Lehmann's bounds on two ¹Σg⁺ levels of He₂H₃⁵⁺ (line, R = 1.5 bohr)

Two electrons move in the continuum around fixed nuclei: H(1), He(1), H(2), He(2) and H(3) lie on a line in that order, with spacing R, where R = 1.5. In atomic units Ĥ = h₁ + h₂ + 1/r₁₂, with h = −∇²/2 − 1/r_H(1) − 2/r_He(1) − 1/r_H(2) − 2/r_He(2) − 1/r_H(3). Energies omit the nuclear repulsion, 4·2/1.5 + 2·1/3 + 4/3 + 2·2/4.5 + 1/6 ≈ 8.389. The point group is D∞h, of whose rotations about the z axis only multiples of 45° are used to sort the states. In the sector ¹Σg⁺ (totally symmetric), the levels are E₀ ≤ E₁ ≤ …, with each multiplet counted once. Enclose the lowest few together.

Energy bounds are rounded outwards (lower ones and ρ down, upper ones up), and certified gaps are rounded up. The height above E₀ and its percentage come from the printed bounds.

The states of h below −1.25 are counted by the eigenvalues above 1 of its Birman–Schwinger kernel. Expanding that in 1925 Sturmians, with a bound on the rest, shows that eigenvalue number 24 is at most 0.981, so there are only 23: 5×σg + 4×σu + 3×πu + 2×πg + δg + δu. Gaussian orbitals |i⟩ approximate those, and 2×σg + 2×σu + πu + πg more allow for correlation. Bounds on their residuals prove h ≥ Σ eᵢ|i⟩⟨i| − 1.25(1 − P), where P projects on all 31. These are the main ones used below, with their radius about the centre of charge, their mean inverse distance from each kind of centre (which shows where they sit) and their e:

orbital | √⟨r²⟩ | ⟨1/r_H(1)⟩ | ⟨1/r_He(1)⟩ | ⟨1/r_H(2)⟩ | e
1σg | 1.56 | 0.42 | 1.10 | 0.84 | −4.329
1σu | 1.71 | 0.45 | 1.21 | 0.66 | −4.179
2σg | 1.67 | 0.45 | 0.72 | 1.18 | −3.085
2σu | 2.92 | 0.72 | 0.52 | 0.43 | −2.428
3σg | 2.9 | 0.60 | 0.60 | 0.45 | −2.253
4σg | 2.6 | 0.39 | 0.42 | 0.64 | −1.889

Without repulsion a configuration has its bare energy, the sum of its e. A state with an electron outside P is only known to lie above −4.329 − 1.25 = −5.579, a ceiling on every bound from these orbitals. Bazley's projection restores part of the repulsion: by Cauchy–Schwarz, 1/r₁₂ is at least the operator that is (Q r₁₂ Q)⁻¹ on a set Q of configurations and 0 elsewhere, so that replacement lowers every level.

Alone in Q, a configuration is lifted by 1/⟨r₁₂⟩, which is less than its true ⟨1/r₁₂⟩, while the others stay at their bare energies. The lowest few are:

sector | configuration | bare | ⟨r₁₂⟩ | bare + 1/⟨r₁₂⟩ | ⟨1/r₁₂⟩
¹Σg⁺ | (1σg)² | −4.329 − 4.329 = −8.658 | 1.942 | −8.14 | 0.787
¹Σg⁺ | (1σu)² | −4.179 − 4.179 = −8.358 | 2.092 | −7.88 | 0.827
¹Σg⁺ | 1σg 2σg | −4.329 − 3.085 = −7.414 | 1.931 | −6.90 | 0.802
¹Σg⁺ | 1σu 2σu | −4.179 − 2.428 = −6.607 | 2.956 | −6.27 | 0.541
¹Σg⁺ | 1σg 3σg | −4.329 − 2.253 = −6.582 | 2.971 | −6.25 | 0.525
¹Σg⁺ | 1σg 4σg | −4.329 − 1.889 = −6.218 | 2.842 | −5.87 | 0.453
¹Σg⁺ | (2σg)² | −3.085 − 3.085 = −6.170 | 2.067 | −5.69 | 0.719

That projection supplies a ρ ≤ Eₙ. Take the lowest n Ritz functions ψ of K correlated Gaussians, with upper bounds λ and residuals r = (Ĥ − λ)ψ. If their matrix of (Ĥ − x)(Ĥ − ρ) has k negative eigenvalues, then at least k levels lie between x and ρ, so Eₙ₋ₖ > x. That is Lehmann's bound. Even with half its kinetic energy, h is certified to stay above −7.7. So with T the electrons' kinetic energy and any s > 0, Ĥ + c ≥ (T + s)/2 for c = 15.4 + s/2. Dividing the product by Ĥ + c gives a weighted bound, in which (ρ + c)μ takes the place of ‖r‖² when x is near λ, for a certified μ ≥ 2⟨r|(T + s)⁻¹|r⟩. For comparison, "one by one" estimates the gap from applying that to single functions from the top down, each taking as its ρ the better of the result for the level above and Bazley's bound on it.

¹Σg⁺ has 7·8/2 (σg⊗σg) + 6·7/2 (σu⊗σu) + 4·5/2 (πu⊗πu) + 3·4/2 (πg⊗πg) + 1·2/2 (δg⊗δg) + 1·2/2 (δu⊗δu) = 67 configurations. With Q made from the lowest orbitals:

orbitals | size of Q | E₀ ≥ | E₁ ≥ | E₂ ≥
1 | 1 | −8.358 | −8.144 | −7.414
2 | 2 | −8.193 | −7.583 | −7.414
3 | 4 | −8.182 | −7.562 | −6.805
4 | 6 | −8.182 | −7.553 | −6.797
7 | 10 | −8.180 | −7.531 | −6.788
11 | 18 | −8.178 | −7.522 | −6.769
23 | 36 | −8.177 | −7.515 | −6.763
27 | 51 | −8.176 | −7.504 | −6.743
31 | 67 | −8.175 | −7.481 | −6.739

Take n = 2, ρ = −6.739, s = 5 and c = 17.9. In brackets is each Ritz value's gap to its weighted lower bound, with both rounded outwards:

K | λ₀ | λ₁ | seconds
8 | −8.124 (0.653) | −7.344 (1.300) | 0.5
16 | −8.156 (0.173) | −7.386 (0.615) | 1
32 | −8.1662 (0.0369) | −7.404 (0.148) | 2.5
64 | −8.1682 (0.0063) | −7.407 (0.024) | 7.4
128 | −8.16851 (0.00068) | −7.4084 (0.0025) | 26
256 | −8.168543 (0.000078) | −7.40847 (0.00026) | 100

At K = 256, the certified gaps compare with the estimates from the matrix's diagonal alone:

level | ‖r‖²/(ρ − λ) | unweighted gap | μ(ρ + c)/(ρ − λ) | weighted gap | one by one
E₀ | 0.205/1.429543 ≈ 0.14 | 0.15 | 9.97×10⁻⁶·11.161/1.429543 ≈ 7.8×10⁻⁵ | 0.000078 | 0.00014
E₁ | 0.155/0.66947 ≈ 0.23 | 0.23 | 1.49×10⁻⁵·11.161/0.66947 ≈ 0.00025 | 0.00026 | 0.00025

level | leading configurations (uncertified) | best enclosure | height above E₀
E₀ | (1σg)² 67%, (1σu)² 31% | [−8.168621, −8.168543] | —
E₁ | (1σu)² 60%, (1σg)² 30% | [−7.40873, −7.40847] | [0.759813, 0.760151] (±0.022%)